Sums of squares for a spin-½ chain with XXZ, ZIZ and Z terms

Each site n ∈ ℤ has a spin ½, with Pauli matrices Xₙ, Yₙ, Zₙ, and

H = Σₙ [XₙXₙ₊₁Zₙ₊₂ − 0.75 ZₙZₙ₊₂ − 0.5 Zₙ].

Bound the ground-state energy per site, e, by writing H as a constant plus squares.

Bounds are rounded outwards (lower ones down, upper ones up), but values after ≈ are rounded to the nearest. Gaps come from the printed numbers.

Term by term, e ≥ −2.25. Anticommuting terms do better, with a term shared among its translates where that helps: ((1/3)X₁X₂Z₃ − 0.75Z₁Z₃ + (1/3)X₂X₃Z₄ + (1/3)X₃X₄Z₅)² = 43/48, which leaves −0.5Z₁, so e ≥ −0.5 − √(43/48) ≥ −1.447.

A square A†A has a nonnegative mean, and a Pauli string's lies in [−1, 1]. Write ≃ for equality once summed over translates.
A = 10 − 5Z₃ − 4Z₁Z₃ + 3X₂X₃Z₄ + 3X₃X₄Z₅ has A†A = 159 + 40Z₁ − 100Z₃ − 80Z₁Z₃ + 60X₂X₃Z₄ + 60X₃X₄Z₅ ≃ 159 − 60Z₁ − 80Z₁Z₃ + 120X₁X₂Z₃.
The summand of H is then ≃ (1/120) A†A − 53/40 − (1/12) Z₁Z₃, so e ≥ −53/40 − 1/12 = −169/120 ≈ −1.4083.

A better choice:
B = 1 − Z₄ + iY₁X₂ + X₁X₂Z₃ has B†B = 4 − 2Z₄ − 2Z₁Z₃ + 2X₁X₂Z₃ − 2X₁X₂Z₃Z₄ ≃ 4 − 2Z₁ − 2Z₁Z₃ + 2X₁X₂Z₃ − 2X₁X₂Z₃Z₄.
C = 7 − 4Z₃ − 3Z₁Z₃ + X₁X₂Z₃ + 2X₂X₃Z₄ + 2X₃X₄Z₅ has C†C = 83 + 24Z₁ − 56Z₃ − 8X₁X₂ − 42Z₁Z₃ + 14X₁X₂Z₃ + 28X₂X₃Z₄ + 28X₃X₄Z₅ ≃ 83 − 32Z₁ − 8X₁X₂ − 42Z₁Z₃ + 70X₁X₂Z₃.
D = 8 − 6Z₂ + 2Z₄ − 3Z₂Z₄ + 2X₁X₂Z₃ + 3X₂X₃Z₄ has D†D = 126 − 108Z₂ + 68Z₄ + 12X₂X₃ − 72Z₂Z₄ + 32X₁X₂Z₃ + 48X₂X₃Z₄ + 8X₁X₂Z₃Z₄ ≃ 126 − 40Z₁ + 12X₁X₂ − 72Z₁Z₃ + 80X₁X₂Z₃ + 8X₁X₂Z₃Z₄.
The summand of H is then ≃ (4/193) B†B + (3/386) C†C + (1/193) D†D − 533/386 − (1/386) Z₁ − (7/772) Z₁Z₃, so e ≥ −533/386 − 1/386 − 7/772 = −1075/772 ≈ −1.3925.

Matrix-product states of bond dimension χ give e ≤ −1.3652 (χ = 2), −1.367242 (χ = 4) and −1.367270 (χ = 8 to 32). From its unrounded means, the best has ⟨B†B⟩ = 0.2965, ⟨C†C⟩ = 1.31 and ⟨D†D⟩ = 1.5. With their weights these contribute 0.0061 + 0.0102 + 0.0078 = 0.0241 to its excess of about 0.0252 over −1075/772, and the leftover strings the rest. The best product state found has −1.250000, which puts the correlation energy at about 0.117270. Gaps to −1.367270 below are fractions of that.

A semidefinite program finds the best squares built from all strings, of limited length, in a window of sites, with leftover terms of H bounded by their size:

most factors | most sites spanned | window | strings | e ≥ | gap | time
1 | 1 | 4 | 13 | −2.25 | 753% | 0.02 s
1 | 1 | 12 | 37 | −2.25 | 753% | 0.02 s
2 | 2 | 4 | 40 | −1.391 | 20% | 0.03 s
2 | 2 | 10 | 112 | −1.3738 | 5.6% | 0.1 s
2 | 3 | 6 | 100 | −1.3708 | 3.0% | 0.1 s
3 | 3 | 4 | 112 | −1.381 | 12% | 0.07 s
3 | 3 | 6 | 208 | −1.36766 | 0.33% | 0.6 s
2 | 3 | 10 | 184 | −1.3698 | 2.2% | 0.6 s
3 | 3 | 8 | 304 | −1.367330 | 0.051% | 4 s
3 | 4 | 6 | 397 | −1.36766 | 0.33% | 3 s

So −1.367330 ≤ e ≤ −1.367270. The lower bound comes from the row (3, 3, 8), by a separate certificate that is not printed.

uncertified mean | best row's optimum | trial state
XₙXₙ₊₁Zₙ₊₂ | −0.221 | −0.221
ZₙZₙ₊₂ | 0.896 | 0.897
Zₙ | 0.947 | 0.948
XₙXₙ₊₁ | −0.221 | −0.221
XₙXₙ₊₁Zₙ₊₂Zₙ₊₃ | −0.213 | −0.214